Rydberg blockade on a 15-site patch of the kagome lattice, at detuning Δ = 4

15 atoms sit on a triangular grid of spacing 1 (dots are empty):
   .   .   1   .
 .   2   3   .   4
   .   5   .   6
 .   7   8   9   .
  10   .  11   .
12   .  13  14   .
   .  15   .   .
A radius of 2.3 blockades 52 pairs. No such pair may be doubly excited. In units of half the Rabi frequency, H = −Σ σˣᵢ − Δk on the allowed configurations, where k counts excited atoms and Δ = 4. Bound the lowest energy E₀.

Bounds, including those on Hψ/ψ, ⟨k⟩ and the cliques' levels, are rounded outwards (lower ones down, upper ones up). Widths come from the printed bounds.

Keeping the blockade only inside the cliques {1,3,4,6}, {2,5,7}, {8,9,11,13,14}, {10,12,15} enlarges the space, which can only lower the energy. Each clique is then a superatom whose drive grows as √size, with lowest level −(4 + √(16 + 4×5))/2 = −5, −(4 + √(16 + 4×4))/2 > −4.829 and −(4 + √(16 + 4×3))/2 > −4.646, so E₀ ≥ −5 − 4.829 − 2×4.646 = −19.121.

Off-diagonal elements are ≤ 0, so E₀ ≥ min Hψ/ψ for any ψ > 0 (Barta). The N(k) configurations with k excitations leave at most F(k) atoms free to be excited. Take ψ = 1.27ᵏ. Then Hψ/ψ (last column) is lowest for an excited set that leaves the most free:
k | N | such a set | its free atoms | F | −k/1.27 − 4k − 1.27F ≥
0 | 1 | {} | {1…15} | 15 | −19.05
1 | 15 | {4} | {2,5,7,8,10…15} | 10 | −17.49
2 | 53 | {2,4} | {10…15} | 6 | −17.2
3 | 46 | {2,4,12} | {11,14} | 2 | −16.91
4 | 6 | {2,4,10,14} | {} | 0 | −19.15
So this ψ gives E₀ ≥ −19.15. From above, ψ = 6.9ᵏ weights the rows by N×47.61ᵏ, mostly k = 3 (13.8%) and k = 4 (85.8%). The unrounded weights give ⟨k⟩ ≥ 3.855, so E₀ ≤ −(4 + 2/6.9)⟨k⟩ ≤ −16.53.

Now let ψ be any function of k. Barta gives E₀ ≥ −18.04 if every ratio r(k) = ψ(k+1)/ψ(k) has F(k)r(k) ≤ 18.04 − 4k − k/r(k−1). Rounding each down:
  r(0) = 18.04/15 → 1.202
  r(1) = (18.04 − 4 − 1/1.202)/10 → 1.32
  r(2) = (18.04 − 8 − 2/1.32)/6 → 1.42
  r(3) = (18.04 − 12 − 3/1.42)/2 → 1.963
and finally 18.04 − 16 − 4/1.963 ≈ 0.0023 ≥ 0. This is a tridiagonal eigenproblem with squared off-diagonals (k+1)F(k) = 15, 20, 18, 8. Rayleigh's upper bound replaces F(k) by its mean (k+1)N(k+1)/N(k), giving 15, 2²×53/15 ≈ 14.1, 3²×46/53 ≈ 7.81, 4²×6/46 ≈ 2.09.

Or each excited atom brings its own factor:
atoms | neighbours | factor | true occupation ≈
4, 12 | 4: {1,3,6,9} | 2.13 | 0.63
1, 15 | 1: {2…6} | 0.62 | 0.0003
2, 14 | 2: {1,3,5,7,8} | 2.29 | 0.86
6, 10 | 6: {1,3,4,5,8,9,11} | 1.72 | 0.28
3, 13 | 3: {1,2,4…9} | 0.2 | 0.0003
5, 11 | 5: {1,2,3,6…11} | 1.52 | 0.07
7, 9 | 7: {2,3,5,8…13} | 0.36 | 0.0003
8 | 8: {2,3,5,6,7,9,10,11,13,14} | 0.36 | 0.0002
Of the 121 configurations, none is worse than the first of these three:
  {3,11,12} excited, none free: −12 − 1/0.2 − 1/1.52 − 1/2.13 ≥ −18.128
  none excited, all free: −2×0.62 − 2×2.29 − 2×0.2 − 2×2.13 − 2×1.52 − 2×1.72 − 3×0.36 ≥ −18.040
  {2,6,10,14} excited, none free: −16 − 2/2.29 − 2/1.72 ≥ −18.037
So E₀ ≥ −18.128, against −19.15 with one factor.

Barta's and Rayleigh's bounds, each optimized separately, with parameters counted after symmetry and widths relative to the 1.4501 that driving provably gains below −16:
  ψ(k), from the two tridiagonal eigenvalues (4 parameters): [−18.0378, −16.5907], 99.8%
  a factor per excited atom (8 parameters): [−18.0347, −17.4228], 42%
  × a function of k (11 parameters): [−17.7528, −17.4234], 23%
  × a factor per free atom (19 parameters): [−17.5181, −17.4482], 4.8%
  × pair factors at distance 2 in the blockade graph (37 parameters): [−17.4848, −17.4490], 2.5%
  eigenvector (all 121 configurations): [−17.4502, −17.4501]

Eigenvectors also give E₀ ≥ −16.5331 at Δ = 3.75 and −18.3754 at 4.25. By concavity in Δ, the ground state's ⟨k⟩ lies between 4(17.4501 − 16.5331) = 3.668 and 4(18.3754 − 17.4501) = 3.7012. So a measurement finds one of the 6 maximum independent sets with probability ≥ ⟨k⟩ − 3 ≥ 0.668 (numerically 0.72).